H₄³⁺ as a T: a lower bound from the local energy of a combination of Slater functions

An electron moves around these fixed nuclei, with positions (x, y, z) in bohr:
  1: charge 1 at (−0.35, 0, 0)
  2: charge 1 at (1.05, 0, 0)
  3: charge 1 at (−0.35, 1.4, 0)
  4: charge 1 at (−0.35, −1.4, 0)
E is the ground-state energy. In atomic units, without the constant repulsion between the nuclei, H = −∇²/2 + V, where V is the sum over the nuclei of −(charge)/(distance from the nucleus). Write Δ for ∇².
A variational calculation with many Gaussians gives E ≈ −2.5964 (computed). The task is to prove a lower bound without a basis set.

Terms that are alike share a coefficient, and are written as sums:
  Σ is over all the nuclei
  Σ_A is over nucleus 1
  Σ_B is over nucleus 2
  Σ_C is over nuclei 3 and 4
  Σ_K is over the pair (1, 2), 1.4 apart
  Σ_L is over the pairs (1, 3) and (1, 4), 1.4 apart
  Σ_M is over the pairs (2, 3) and (2, 4), 2.0 apart
  Σ_T is over the triples (1, 2, 3) and (1, 2, 4)
Inside a sum, a, b and d are the electron's distances from the first, second and third nucleus. So |∇a| = 1 and Δa = 2/a, and c = ∇a·∇b is the cosine of the angle between the directions to the two nuclei. Also r² = x² + y² + z².

For a positive function P, which may have cusps but no kink across a surface, the local energy of φ = P is
  W = Hφ/φ = V − ΔP/(2P).
For any state ψ, integration by parts gives ⟨ψ|H − W|ψ⟩ = ∫|∇ψ − ψ∇φ/φ|²/2 ≥ 0, so E ≥ inf W (Barta's inequality). If P is a linear combination of fixed functions, W ≥ a given bound is one linear constraint on the coefficients for each point, so the best bound comes from linear programs, and needs no integrals. Only a few constraints are active. Adding a multiple of f to P changes W at the rate ((V − W)f − Δf/2)/P. The sum of these rates, weighted by the active constraints' Lagrange multipliers, is the rate at which the best bound starts to change, so it gives the coefficient's sign. The exception is an f that outgrows P far away, as a negative coefficient would then make P negative. Limits are for ε → 0⁺. Where W diverges, the constraint is that its leading coefficient is not negative, and the rates are those of that coefficient. The rates use the printed coefficients. Multipliers and optimized values are only computed. The multipliers add up to 1, apart from those where W diverges, and negligible ones are left out. “Proved” means that P > 0 and W ≥ the bound were verified for all configurations by interval arithmetic on boxes, with 1/r as a coordinate far away, and with each pole bounded through its coefficient. Proved bounds are rounded down, and the gaps and their percentages come from the bounds and E as printed.

Far away, W tends to −k²/2 if P falls off as exp(−kr), so the bound can only approach E if k ≤ √(−2E) ≈ 2.28. Start with equal orbitals on all the nuclei, P = Σ(exp(−2a)). At a nucleus, W has a pole with coefficient 2/P minus the charge. For one nucleus of each kind:
  nucleus 1: P ≈ 1.182, coefficient 0.692
  nucleus 2: P ≈ 1.099, coefficient 0.820
  nucleus 3: P ≈ 1.084, coefficient 0.845
No pole is negative, and E ≥ −3.57 is proved, which leaves a gap of 0.97 to the computed E. W is lowest at (0.3, 0.5, 0), 0.82 from nucleus 1, which is constraint (1).

Each new term comes from a scan of simple ones, with exponents and constants sized from the variational calculation. Every candidate in turn is added, with all the coefficients roughly optimized, and is set aside if that fails or makes them very large. One of the rest is picked by how close its bound comes to the computed E, with a penalty for a long formula. The other candidates shown are sampled afterwards, favouring those that gain, but leaving out any that beat it or nearly tie. Pairs of the candidates shown are tried too, though some may be skipped. A pair is kept only if it looks clearly better than those tried that include the term picked and have no tiny coefficient. The search also tries dropping a term that it added earlier. These tries are reported only when they are adopted.

Round 1. About 120 candidates are tried for a term βf, including these:
  f = Σ_K((a² − b²) exp(−3a)), Δf = Σ_K((−18a + 6b²/a + 9a² − 9b² + 12bc) exp(−3a)).
  f = Σ_C(a² exp(−2a)), Δf = Σ_C((6 − 12a + 4a²) exp(−2a)). It outgrows P far away, so β ≥ 0.
  f = Σ_T(exp(−0.67a − 0.67b − 0.67d)).
  f = Σ_K((b − a) exp(−2b)), Δf = Σ_K((−2/a + 2/b − 8 + 4a/b − 4a + 4b + 4c) exp(−2b)).
  f = Σ_L(exp(−2a)/(3 + b)), Δf = Σ_L((−4/(a(3 + b)) + 4/(3 + b) − 2/(b(3 + b)²) + 4c/(3 + b)² + 2/(3 + b)³) exp(−2a)).
With all the coefficients optimized again:
  f | rate at (1) | best β | bound
  Σ_K((a² − b²) exp(−3a)) | 1.2 | 0.15 | −3.40
  Σ_C(a² exp(−2a)) | 0.23 | 0.25 | −3.53
  Σ_T(exp(−0.67a − 0.67b − 0.67d)) | 0.71 | 4.3 | −2.92
  Σ_K((b − a) exp(−2b)) | 0.94 | 0.38 | −3.36
  Σ_L(exp(−2a)/(3 + b)) | 0.043 | 2.2 | −3.51
Keep Σ_T(exp(−0.67a − 0.67b − 0.67d)), so that P = Σ(exp(−2a)) + β Σ_T(exp(−0.67a − 0.67b − 0.67d)).
With β = 4, E ≥ −2.93 is proved, which leaves a gap of 0.33.
At the optimum, the active constraint is:
  (1) (−1, 0.4, 0), 0.76 from nucleus 1: multiplier 1

Round 2. About 120 candidates are tried for a term γf, including these:
  f = Σ_L(exp(−a − 2b)), Δf = Σ_L((−2/a − 4/b + 5 + 4c) exp(−a − 2b)).
  f = x² exp(−2√(1 + r²))/(1 + r²), Δf = (2/(1 + r²) − 14x²/((1 + r²)√(1 + r²)) − 14x²/(1 + r²)² + 4r²x²/(1 + r²)² + 10r²x²/((1 + r²)²√(1 + r²)) + 8r²x²/(1 + r²)³) exp(−2√(1 + r²)).
  f = Σ_L(a² exp(−2b)), Δf = Σ_L((6 − 4a²/b + 4a² − 8ac) exp(−2b)). It outgrows P far away, so γ ≥ 0.
  f = x exp(−3√(1 + r²)), Δf = (9r²x/(1 + r²) + 3r²x/((1 + r²)√(1 + r²)) − 15x/√(1 + r²)) exp(−3√(1 + r²)).
  f = Σ_M(ab exp(−a − b)), Δf = Σ_M((2a/b + 2b/a − 4a − 4b + 2c + 2ab − 2ac − 2bc + 2abc) exp(−a − b)). It outgrows P far away, so γ ≥ 0.
  f = Σ_A(a exp(−3a)), Δf = Σ_A((2/a − 12 + 9a) exp(−3a)).
  f = Σ_K(exp(−2a − b)), Δf = Σ_K((−4/a − 2/b + 5 + 4c) exp(−2a − b)).
With all the coefficients optimized again:
  f | rate at (1) | best γ | bound
  Σ_L(exp(−a − 2b)) | −0.014 | no gain (meaning under about 1% of what is left to gain)
  x² exp(−2√(1 + r²))/(1 + r²) | 0.091 | 2.0 | −2.81
  Σ_L(a² exp(−2b)) | −0.42 | no gain
  x exp(−3√(1 + r²)) | −0.030 | −8.6 | −2.78
  Σ_M(ab exp(−a − b)) | 0.067 | 0.24 | −2.92
  Σ_A(a exp(−3a)) | 0.14 | 0.39 | −2.88
  Σ_K(exp(−2a − b)) | −0.052 | −0.92 | −2.87
Keep x exp(−3√(1 + r²)), so that P = Σ(exp(−2a)) + β Σ_T(exp(−0.67a − 0.67b − 0.67d)) + γx exp(−3√(1 + r²)).
With γ = −8.6 and β = 6.3, E ≥ −2.777 is proved, which leaves a gap of 0.18.
At the optimum, the active constraints are:
  (1) (−1.2, 0.8, 0), 1.0 from nucleus 3: multiplier 0.71
  (2) (0.5, 0, 0.7), 0.89 from nucleus 2: multiplier 0.23
  (3) (−0.51, 0, 0), 0.16 from nucleus 1: multiplier 0.06

Round 3. About 120 candidates are tried for a term δf, including these:
  f = Σ_M((b² − a²) exp(−3b)), Δf = Σ_M((6a²/b − 18b − 9a² + 12ac + 9b²) exp(−3b)).
  f = Σ_M(exp(−1.5a − 1.5b)), Δf = Σ_M((−3/a − 3/b + 4.5 + 4.5c) exp(−1.5a − 1.5b)).
  f = Σ_M(exp(−2a)/(1 + b)), Δf = Σ_M((−4/(a(1 + b)) + 4/(1 + b) − 2/(b(1 + b)²) + 4c/(1 + b)² + 2/(1 + b)³) exp(−2a)).
  f = Σ_K(exp(−a − b)/(a + b)), Δf = Σ_K((−2/(a(a + b)) − 2/(b(a + b)) + 2(1 + c)/(a + b) − 2/(a(a + b)²) − 2/(b(a + b)²) + 4(1 + c)/(a + b)² + 4(1 + c)/(a + b)³) exp(−a − b)).
  f = Σ_A(exp(−3a)), Δf = Σ_A((9 − 6/a) exp(−3a)).
  f = Σ_K((a − b) exp(−2a)), Δf = Σ_K((2/a − 2/b − 8 + 4b/a + 4a − 4b + 4c) exp(−2a)).
  f = Σ_B(a² exp(−3a)), Δf = Σ_B((6 − 18a + 9a²) exp(−3a)).
With all the coefficients optimized again:
  f | rates at (1), (2), (3) | weighted sum | best δ | bound
  Σ_M((b² − a²) exp(−3b)) | 0.32, 0.023, 0.12 | 0.24 | 0.066 | −2.760
  Σ_M(exp(−1.5a − 1.5b)) | −0.014, −0.0038, −0.054 | −0.014 | −2.2 | −2.746
  Σ_M(exp(−2a)/(1 + b)) | −0.013, −0.0066, −0.088 | −0.016 | −0.63 | −2.768
  Σ_K(exp(−a − b)/(a + b)) | −0.018, 0.0059, −0.013 | −0.012 | −0.44 | −2.772
  Σ_A(exp(−3a)) | −0.078, −0.063, 2.1 | 0.056 | 0.16 | −2.771
  Σ_K((a − b) exp(−2a)) | −0.0082, 0.18, −3.5 | −0.17 | −0.13 | −2.766
  Σ_B(a² exp(−3a)) | −0.0072, 0.063, −0.048 | 0.0065 | 0.97 | −2.773
Keep Σ_M(exp(−1.5a − 1.5b)), so that P = Σ(exp(−2a)) + β Σ_T(exp(−0.67a − 0.67b − 0.67d)) + γx exp(−3√(1 + r²)) + δ Σ_M(exp(−1.5a − 1.5b)).
With δ = −2.2, γ = −8.7 and β = 6.9, E ≥ −2.75 is proved, which leaves a gap of 0.15.
At the optimum, the active constraints are:
  (1) (−1.2, 0.8, 0), 1.0 from nucleus 3: multiplier 0.67
  (2) (0.7, 0.6, 0), 0.69 from nucleus 2: multiplier 0.18
  (3) (−0.52, 0, 0), 0.17 from nucleus 1: multiplier 0.08
  (4) (0.6, 0, 0.6), 0.75 from nucleus 2: multiplier 0.07

Round 4. So far k = 2. Try other values in P = Σ(exp(−ka)) + β Σ_T(exp(−ka/3 − kb/3 − kd/3)) + γx exp(−3√(1 + r²)) + δ Σ_M(exp(−1.5a − 1.5b)), with k/3 rounded up to two digits, optimizing the coefficients for each:
  k = 1.6: −3.039
  k = 1.8: −2.813
  k = 1.9: −2.749
  k = 2: −2.746
  k = 2.1: −2.818
  k = 2.2: −2.957
So k stays at 2.

Round 5. About 120 candidates are tried for a term ηf, including these:
  f = Σ_M(exp(−1.6a − 0.4b)), Δf = Σ_M((−3.2/a − 0.8/b + 0.16(17 + 8c)) exp(−1.6a − 0.4b)).
  f = Σ_L(a exp(−2b)), Δf = Σ_L((2/a − 4a/b + 4a − 4c) exp(−2b)). It outgrows P far away, so η ≥ 0.
  f = x² exp(−3√(1 + r²)), Δf = (2 + 9r²x²/(1 + r²) + 3r²x²/((1 + r²)√(1 + r²)) − 21x²/√(1 + r²)) exp(−3√(1 + r²)).
  f = Σ_C(a exp(−6a)), Δf = Σ_C((2/a − 24 + 36a) exp(−6a)).
  f = Σ_M(exp(−a − b)), Δf = Σ_M((−2/a − 2/b + 2 + 2c) exp(−a − b)).
  f = Σ_K(b exp(−2a)), Δf = Σ_K((2/b − 4b/a + 4b − 4c) exp(−2a)). It outgrows P far away, so η ≥ 0.
  f = Σ_L(exp(−3a − 3b)), Δf = Σ_L((−6/a − 6/b + 18 + 18c) exp(−3a − 3b)).
With all the coefficients optimized again:
  f | rates at (1), (2), (3), (4) | weighted sum | best η | bound
  Σ_M(exp(−1.6a − 0.4b)) | −0.022, 0.16, −0.19, 0.094 | 0.0054 | no gain
  Σ_L(a exp(−2b)) | −0.081, −0.087, −0.30, −0.052 | −0.098 | no gain
  x² exp(−3√(1 + r²)) | 0.018, 0.014, −0.0028, 0.012 | 0.015 | 3.1 | −2.713
  Σ_C(a exp(−6a)) | −0.020, −0.0035, −0.0034, −0.00067 | −0.014 | −1.0 | −2.738
  Σ_M(exp(−a − b)) | −0.0136, 0.119, −0.190, 0.0400 | −0.000092 | no gain
  Σ_K(b exp(−2a)) | 0.12, −0.14, 2.3, −0.16 | 0.23 | 0.16 | −2.729
  Σ_L(exp(−3a − 3b)) | −0.010, −0.0033, 0.030, −0.0025 | −0.0051 | −1.4 | −2.740
Keep x² exp(−3√(1 + r²)), so that P = Σ(exp(−2a)) + β Σ_T(exp(−0.67a − 0.67b − 0.67d)) + γx exp(−3√(1 + r²)) + δ Σ_M(exp(−1.5a − 1.5b)) + ηx² exp(−3√(1 + r²)).
With η = 3, δ = −2.3, γ = −6.5 and β = 6.5, E ≥ −2.716 is proved, which leaves a gap of 0.12.
At the optimum, the active constraints are:
  (1) (−0.93, 0.87, 0), 0.79 from nucleus 3: multiplier 0.38
  (2) (0.2, 0, 0.8), 0.97 from nucleus 1: multiplier 0.27
  (3) (0.3, 1, 0), 0.76 from nucleus 3: multiplier 0.19
  (4) (−0.57, 0, 0), 0.22 from nucleus 1: multiplier 0.16

Round 6. About 120 candidates are tried for a term ζf, including these:
  f = Σ_M(exp(−3a − 3b)), Δf = Σ_M((−6/a − 6/b + 18 + 18c) exp(−3a − 3b)).
  f = Σ_C(exp(−3a)), Δf = Σ_C((9 − 6/a) exp(−3a)).
  f = Σ_M((b² − a²) exp(−3b)).
  f = Σ_B(a² exp(−6a)), Δf = Σ_B((6 − 36a + 36a²) exp(−6a)).
  f = Σ_M(exp(−2b)/(3 + a)), Δf = Σ_M((−4/(b(3 + a)) + 4/(3 + a) − 2/(a(3 + a)²) + 4c/(3 + a)² + 2/(3 + a)³) exp(−2b)).
With all the coefficients optimized again:
  f | rates at (1), (2), (3), (4) | weighted sum | best ζ | bound
  Σ_M(exp(−3a − 3b)) | −0.0012, −0.0017, 0.0095, −0.00096 | 0.00074 | 7.2 | −2.711
  Σ_C(exp(−3a)) | −0.11, −0.031, −0.099, −0.075 | −0.081 | −0.26 | −2.694
  Σ_M((b² − a²) exp(−3b)) | 0.37, 0.048, 1.0, 0.13 | 0.36 | 0.064 | −2.697
  Σ_B(a² exp(−6a)) | −0.00012, −0.0052, −0.0042, −0.00079 | −0.0024 | −1.8 | −2.709
  Σ_M(exp(−2b)/(3 + a)) | −0.0017, −0.014, 0.020, −0.048 | −0.0083 | −0.46 | −2.711
Keep Σ_C(exp(−3a)), so that P = Σ(exp(−2a)) + β Σ_T(exp(−0.67a − 0.67b − 0.67d)) + γx exp(−3√(1 + r²)) + δ Σ_M(exp(−1.5a − 1.5b)) + ηx² exp(−3√(1 + r²)) + ζ Σ_C(exp(−3a)).
With ζ = −0.26, η = 2.6, δ = −2.3, γ = −5.6 and β = 6.4, E ≥ −2.696 is proved, which leaves a gap of 0.10.

So far, P = Σ(exp(−2a)) + 6.4 Σ_T(exp(−0.67a − 0.67b − 0.67d)) − 5.6x exp(−3√(1 + r²)) − 2.3 Σ_M(exp(−1.5a − 1.5b)) + 2.6x² exp(−3√(1 + r²)) − 0.26 Σ_C(exp(−3a))
gives E ≥ −2.696. The gap is 3.8% of the binding energy, −E.

The search went further. Those steps are left out, as each gained little or was not proved, but they did lead to a better bound. The best one proved is E ≥ −2.684, which leaves a gap of 0.088, and comes from
  P = Σ(exp(−2a)) + 6.56 Σ_T(exp(−0.67a − 0.67b − 0.67d)) − 5.6x exp(−3√(1 + r²)) − 2.3 Σ_M(exp(−1.5a − 1.5b)) + 3x² exp(−3√(1 + r²)) − 0.26 Σ_C(exp(−3a)) − 0.55 Σ_K(exp(−2b)/(1 + a)).